The ground-state spin of Fe₈ as a triply bridged double cubane

All 8 sites are Fe³⁺ (s = 5/2). H = Σ J Sᵢ·Sⱼ over 15 bonds (model values, cm⁻¹):
J = 10 on 1–2, 1–3, 1–4, 2–3, 2–4, 2–7, 3–4, 3–6, 4–5, 5–6, 5–7, 5–8, 6–7, 6–8, 7–8
Without diagonalizing, which total spin from 0 to 20 has the least energy E(S)? M is the total Sᶻ.

Bounds are rounded outwards (lower ones down, upper ones up) unless marked “about”. Differences and the percentage come from the printed bounds.

Lieb–Mattis fails on the loop 1–2–3–1, with its 3 antiferromagnetic bonds. A best collinear state turns 2, 3, 5, 8 down and frustrates 1–4, 2–3, 5–8, 6–7, for an energy −937.5 + 2×250 = −437.5 and |M| = 0.

S(A) sums the spins on the sites A, and a ⊗ b → c gives the sizes of two spins and of their sum. In a coupled state Sᵢ acts as gᵢS(A) (projection theorem), with g = 1 at first. Joining A to B adds the energy K times the product S(A)·S(B), where K = Σ J gᵢgⱼ over the bonds between them:
  Align S(1,6) to 5: g = 1/2.
  Align S(2,5) to 5: g = 1/2.
  Align S(3,8) to 5: g = 1/2.
  Align S(4,7) to 5: g = 1/2.
  S(1,6) with S(3,8), 5 ⊗ 5 → 0: product (0 − 30 − 30)/2 = −30, K = 3×10×(1/2)×(1/2) = 7.5, energy −225.
  S(2,5) with S(4,7), 5 ⊗ 5 → 0: product (0 − 30 − 30)/2 = −30, K = 4×10×(1/2)×(1/2) = 10, energy −300.
So min E ≤ −225 − 300 = −525, with S = 0. A matrix-product state certifies E(0) ≤ −540.71. Any sector with a lower bound above that is out.

Split H − 30M into solvable pieces, whose minima add up to a lower bound. M′ is a piece's own M:
  10 S₂·S₇ is least at 5/2 ⊗ 5/2 → 0: 10×(−8.75) = −87.5; likewise S₃·S₆ and S₄·S₅
  5 S(1,2,3,4)² − 30M′ is least at spin 2: 5×6 − 30×2 = −30; likewise S(5,6,7,8)²
The pieces' fields total 30 on every site. Subtract the squares' s(s+1) terms, 350. The sum is −3×87.5 − 2×30 − 350 = −672.5, so at M = S, E(S) ≥ −672.5 + 30S. That reaches −540.71 at S ≈ 4.39, and excludes S ≥ 5.

A moment bound minimizes ⟨H⟩ requiring only ⟨O†O⟩ ≥ 0 for spin polynomials O of a given degree (at degree 3, scalars and vectors on connected sites), and that S² acts as S(S+1) in the moments used. Optimality adds two facts about a sector's lowest state: ⟨[H, Sᵢ·Sⱼ×Sₖ]⟩ = 0, and ⟨[O, [H, O]]⟩ ≥ 0 for O = Σ c Sᵢ·Sⱼ. Certified bounds on E(S) (costs are for S = 0), with a dash where one wasn't run:
S | multiplets | degree 1 (6 moments, <0.1 s) ≥ | degree 2 (59, <0.1 s) ≥ | + optimality (59, 0.1 s) ≥ | + degree 3 (305, 0.7 s) ≥ | trial ≤
0 | 2666 | −612.51 | −548.44 | −547.68 | −542.34 | −540.71
1 | 7700 | −607.51 | −543.50 | −542.84 | −537.83 | −535.73
2 | 11,900 | −597.51 | −533.62 | – | – | –
3 | 14,875 | −582.51 | −518.75 | – | – | –
4 | 16,429 | −562.51 | −498.68 | – | – | –
The spins not listed are already excluded.

Degree 1 removes none; degree 2 removes S = 2, 3 and 4; optimality removes none; degree 3 removes S = 1. E(0) is enclosed to 1.63 cm⁻¹ (0.30% of 540.71). So the ground state has S = 0, as the collinear state suggests. The lowest level of another spin lies between −537.83 + 540.71 = 2.88 and −535.73 + 542.34 = 6.61 cm⁻¹ higher. In H − hM, no higher spin crosses before h = 2.88 cm⁻¹, about 3.1 T at g = 2 (0.9337 cm⁻¹ per tesla).

Uncertified, symmetrized ⟨Sᵢ·Sⱼ⟩ at S = 0 in the last relaxation (trial state in brackets), for one bond of each symmetry class: −2.93 (−2.84) on 1–2, −2.31 (−2.38) on 2–3, −7.60 (−7.59) on 2–7.